Onsager's bound for In²⁵⁺

In atomic units and in the continuum, 24 electrons around a fixed charge 49 have H = Σ (pᵢ²/2 − 49/rᵢ) + Σ 1/rᵢⱼ, with 276 pairs. Bound the lowest energy E.

Final and intermediate bounds are rounded outwards (lower ones down, upper ones up), with their coefficients rounded in the safe direction. Gaps and percentages come from the printed numbers.

1. Bare shells. The repulsion is positive and can be dropped. The levels −2401/(2n²), with 2n² places each, fill as 2, 8, 14, so E ≥ −(2401/2)·(2 + 8/4 + 14/9) = −60025/9 ≥ −6670.

2. Screened shells. Let v = δ/(e^(δr) − 1). Lowering the centrifugal 1/r² to v² + δv makes −49v solvable (Eckart), with levels −(49/n − nδ/2)²/2 for all ℓ < n. Once n²δ ≥ 98 a level counts as 0, which is higher. Their filled sum is at least
S = −(49 − δ/2)² − 4(49/2 − δ)² − 7(49/3 − 3δ/2)² = −60025/9 + 588δ − 20δ².
A cloud with potential Q(1/r − v) turns p²/2 − 49/r into Q/49 of the screened operator plus 1 − Q/49 of the bare one, and each is filled separately.

3. Onsager's inequality. The kernel (1 − e^(−μr))/r < 1/r is positive definite, and completing its square about a potential u(r)/r with u(0) = 0 gives Σ 1/rᵢⱼ ≥ Σ u(rᵢ)/rᵢ − ½∫(u′² + u″²/μ²)dr − 12μ. For u = Q(1 − rv) the integral term is Q²(δ + δ³/(5μ²))(15 − π²)/36, and (15 − π²)/36 < 1/7. The best μ/δ is near (Q²/210)^(1/3). Here and below, the rows show the best Q from a scan of integers, and a few others.
Q = 12, μ = 0.88δ: E ≥ (12/49)S − (37/49)·6670 − (144/7 + 144/(35·0.88²) + 24·0.88/2)δ ≥ −6670 + 107.5δ − 4.898δ², at least −6081 for δ = 11.
Q = 18, μ = 1.2δ: E ≥ (18/49)S − (31/49)·6670 − (324/7 + 324/(35·1.2²) + 24·1.2/2)δ ≥ −6670 + 148.8δ − 7.347δ², at least −5917 for δ = 10.
Q = 24, μ = 1.4δ: E ≥ (24/49)S − (25/49)·6670 − (576/7 + 576/(35·1.4²) + 24·1.4/2)δ ≥ −6670 + 180.5δ − 9.796δ², at least −5839 for δ = 9.2.
Q = 27, μ = 1.5δ: E ≥ (27/49)S − (22/49)·6670 − (729/7 + 729/(35·1.5²) + 24·1.5/2)δ ≥ −6670 + 192.6δ − 11.03δ², at least −5830 for δ = 8.7.

4. A trial state. For this bound, take the filling 1s² 2p⁶ 2s² 3d¹⁰ 3s² 3p², which needn't be the atom's own. Average over determinants and drop exchange. By Newton's theorem each pair repels by at most ⟨1/r⟩ of its later member, so each subshell sees a point charge Z* and can be hydrogenic. Within a nodeless one there is a further factor 1 − C(4n, 2n)/16ⁿ, at most 5/8 for 1s, 0.73 for 2p and 0.78 for 3d. Some combination of hydrogenic 2p and 3p is orthogonal to the 2p already chosen, and serves as 3p with energy at most −Z*²/18; likewise for 2s and 3s.
1s²: Z* = 49 − 5/16 = 48.6875, energy −2·48.6875²/2 ≤ −2370
2p⁶: Z* = 49 − 2 − 2.5·0.73 = 45.175, energy −6·45.175²/8 ≤ −1530
2s²: Z* = 49 − 8 − 0.5 = 40.5, energy −2·40.5²/8 ≤ −410
3d¹⁰: Z* = 49 − 10 − 4.5·0.78 = 35.49, energy −10·35.49²/18 ≤ −699
3s²: Z* = 49 − 20 − 0.5 = 28.5, energy −2·28.5²/18 ≤ −90
3p²: Z* = 49 − 22 − 0.5 = 26.5, energy −2·26.5²/18 ≤ −78
The sum gives E ≤ −5177.

Result: −5830 ≤ E ≤ −5177. Relative to the trial state's total binding, 5177, the gaps are 28.8% (no repulsion) and 12.6% (Onsager). Screening with Q = 27 closes 56.3% of the first gap.

Uncertified slack: at Q = 27 and δ = 8.7 the true one-particle levels are 1s² −1088.3, 2s² −203.3, 2p⁶ −200.0, 3s² −59.9, 3p⁶ −57.4, 3d⁶ −52.0. They sum to about −4559, against (27/49)S − (22/49)·6670 ≈ −4685, so step 2 loses 126. A numerical mean field with exchange gives −5382, which is 205 below the trial bound. That leaves 322 of the gap 653 to Onsager's step and that estimate's own error.

Rescaling step 1 shows that a state with kinetic energy T has a nuclear attraction of at most 2√(6670T). In the state of energy E, T = −E ≥ 5177 by the virial theorem, and the repulsion is the attraction less 2T. That falls with T here, so ⟨Σ 1/rᵢⱼ⟩ ≤ 2√(6670·5177) − 2·5177 ≤ 1400.

Second case. Onsager's bound for Re⁵¹⁺. 24 electrons around a fixed charge 75 have H = Σ (pᵢ²/2 − 75/rᵢ) + Σ 1/rᵢⱼ, with 276 pairs.

1. Bare shells. The levels −5625/(2n²), with 2n² places each, fill as 2, 8, 14, so E ≥ −(5625/2)·(2 + 8/4 + 14/9) = −15625.

2. Screened shells. Their filled sum is at least
S = −(75 − δ/2)² − 4(75/2 − δ)² − 7(25 − 3δ/2)² = −15625 + 900δ − 20δ².

3. Onsager's inequality. The kernel (1 − e^(−μr))/r < 1/r is positive definite, and completing its square about a potential u(r)/r with u(0) = 0 gives Σ 1/rᵢⱼ ≥ Σ u(rᵢ)/rᵢ − ½∫(u′² + u″²/μ²)dr − 12μ. The best μ/δ is near (Q²/210)^(1/3).
Q = 12, μ = 0.88δ: E ≥ (4/25)S − (21/25)·15625 − (144/7 + 144/(35·0.88²) + 24·0.88/2)δ ≥ −15625 + 107.5δ − 3.2δ², at least −14723 for δ = 17.
Q = 18, μ = 1.2δ: E ≥ (6/25)S − (19/25)·15625 − (324/7 + 324/(35·1.2²) + 24·1.2/2)δ ≥ −15625 + 148.8δ − 4.8δ², at least −14473 for δ = 16.
Q = 24, μ = 1.4δ: E ≥ (8/25)S − (17/25)·15625 − (576/7 + 576/(35·1.4²) + 24·1.4/2)δ ≥ −15625 + 180.5δ − 6.4δ², at least −14353 for δ = 14.
Q = 27, μ = 1.5δ: E ≥ (9/25)S − (16/25)·15625 − (729/7 + 729/(35·1.5²) + 24·1.5/2)δ ≥ −15625 + 192.6δ − 7.2δ², at least −14338 for δ = 13.

4. A trial state.
1s²: Z* = 75 − 5/16 = 74.6875, energy −2·74.6875²/2 ≤ −5578
2p⁶: Z* = 75 − 2 − 2.5·0.73 = 71.175, energy −6·71.175²/8 ≤ −3799
2s²: Z* = 75 − 8 − 0.5 = 66.5, energy −2·66.5²/8 ≤ −1105
3d¹⁰: Z* = 75 − 10 − 4.5·0.78 = 61.49, energy −10·61.49²/18 ≤ −2100
3s²: Z* = 75 − 20 − 0.5 = 54.5, energy −2·54.5²/18 ≤ −330
3p²: Z* = 75 − 22 − 0.5 = 52.5, energy −2·52.5²/18 ≤ −306
The sum gives E ≤ −13218.

Result: −14338 ≤ E ≤ −13218. Relative to the trial state's total binding, 13218, the gaps are 18.2% (no repulsion) and 8.5% (Onsager). Screening with Q = 27 closes 53.5% of the first gap.

Uncertified slack: at Q = 27 and δ = 13 the true one-particle levels are 1s² −2644.6, 2s² −557.5, 2p⁶ −552.7, 3s² −200.2, 3p⁶ −196.4, 3d⁶ −188.4. They sum to about −12430, against (9/25)S − (16/25)·15625 ≈ −12630, so step 2 loses 200. A numerical mean field with exchange gives −13584, which is 366 below the trial bound. That leaves 554 of the gap 1120 to Onsager's step and that estimate's own error.

Third case. Onsager's bound for Mc⁹¹⁺. 24 electrons around a fixed charge 115 have H = Σ (pᵢ²/2 − 115/rᵢ) + Σ 1/rᵢⱼ, with 276 pairs.

1. Bare shells. The levels −13225/(2n²), with 2n² places each, fill as 2, 8, 14, so E ≥ −(13225/2)·(2 + 8/4 + 14/9) = −330625/9 ≥ −36737.

2. Screened shells. Their filled sum is at least
S = −(115 − δ/2)² − 4(115/2 − δ)² − 7(115/3 − 3δ/2)² = −330625/9 + 1380δ − 20δ².

3. Onsager's inequality. The kernel (1 − e^(−μr))/r < 1/r is positive definite, and completing its square about a potential u(r)/r with u(0) = 0 gives Σ 1/rᵢⱼ ≥ Σ u(rᵢ)/rᵢ − ½∫(u′² + u″²/μ²)dr − 12μ. The best μ/δ is near (Q²/210)^(1/3).
Q = 12, μ = 0.88δ: E ≥ (12/115)S − (103/115)·36737 − (144/7 + 144/(35·0.88²) + 24·0.88/2)δ ≥ −36737 + 107.5δ − 2.087δ², at least −35353 for δ = 26.
Q = 18, μ = 1.2δ: E ≥ (18/115)S − (97/115)·36737 − (324/7 + 324/(35·1.2²) + 24·1.2/2)δ ≥ −36737 + 148.8δ − 3.131δ², at least −34970 for δ = 24.
Q = 24, μ = 1.4δ: E ≥ (24/115)S − (91/115)·36737 − (576/7 + 576/(35·1.4²) + 24·1.4/2)δ ≥ −36737 + 180.5δ − 4.174δ², at least −34787 for δ = 22.
Q = 27, μ = 1.5δ: E ≥ (27/115)S − (88/115)·36737 − (729/7 + 729/(35·1.5²) + 24·1.5/2)δ ≥ −36737 + 192.6δ − 4.696δ², at least −34764 for δ = 21.

4. A trial state.
1s²: Z* = 115 − 5/16 = 114.6875, energy −2·114.6875²/2 ≤ −13153
2p⁶: Z* = 115 − 2 − 2.5·0.73 = 111.175, energy −6·111.175²/8 ≤ −9269
2s²: Z* = 115 − 8 − 0.5 = 106.5, energy −2·106.5²/8 ≤ −2835
3d¹⁰: Z* = 115 − 10 − 4.5·0.78 = 101.49, energy −10·101.49²/18 ≤ −5722
3s²: Z* = 115 − 20 − 0.5 = 94.5, energy −2·94.5²/18 ≤ −992
3p²: Z* = 115 − 22 − 0.5 = 92.5, energy −2·92.5²/18 ≤ −950
The sum gives E ≤ −32921.

Result: −34764 ≤ E ≤ −32921. Relative to the trial state's total binding, 32921, the gaps are 11.6% (no repulsion) and 5.6% (Onsager). Screening with Q = 27 closes 51.7% of the first gap.

Uncertified slack: at Q = 27 and δ = 21 the true one-particle levels are 1s² −6341.9, 2s² −1420.2, 2p⁶ −1412.1, 3s² −556.6, 3p⁶ −550.2, 3d⁶ −537.0. They sum to about −31633, against (27/115)S − (88/115)·36737 ≈ −32004, so step 2 loses 371. A numerical mean field with exchange gives −33535, which is 614 below the trial bound. That leaves 858 of the gap 1843 to Onsager's step and that estimate's own error.

Rescaling step 1 shows that a state with kinetic energy T has a nuclear attraction of at most 2√(36737T). In the state of energy E, T = −E ≥ 32921 by the virial theorem, and the repulsion is the attraction less 2T. That falls with T here, so ⟨Σ 1/rᵢⱼ⟩ ≤ 2√(36737·32921) − 2·32921 ≤ 3720.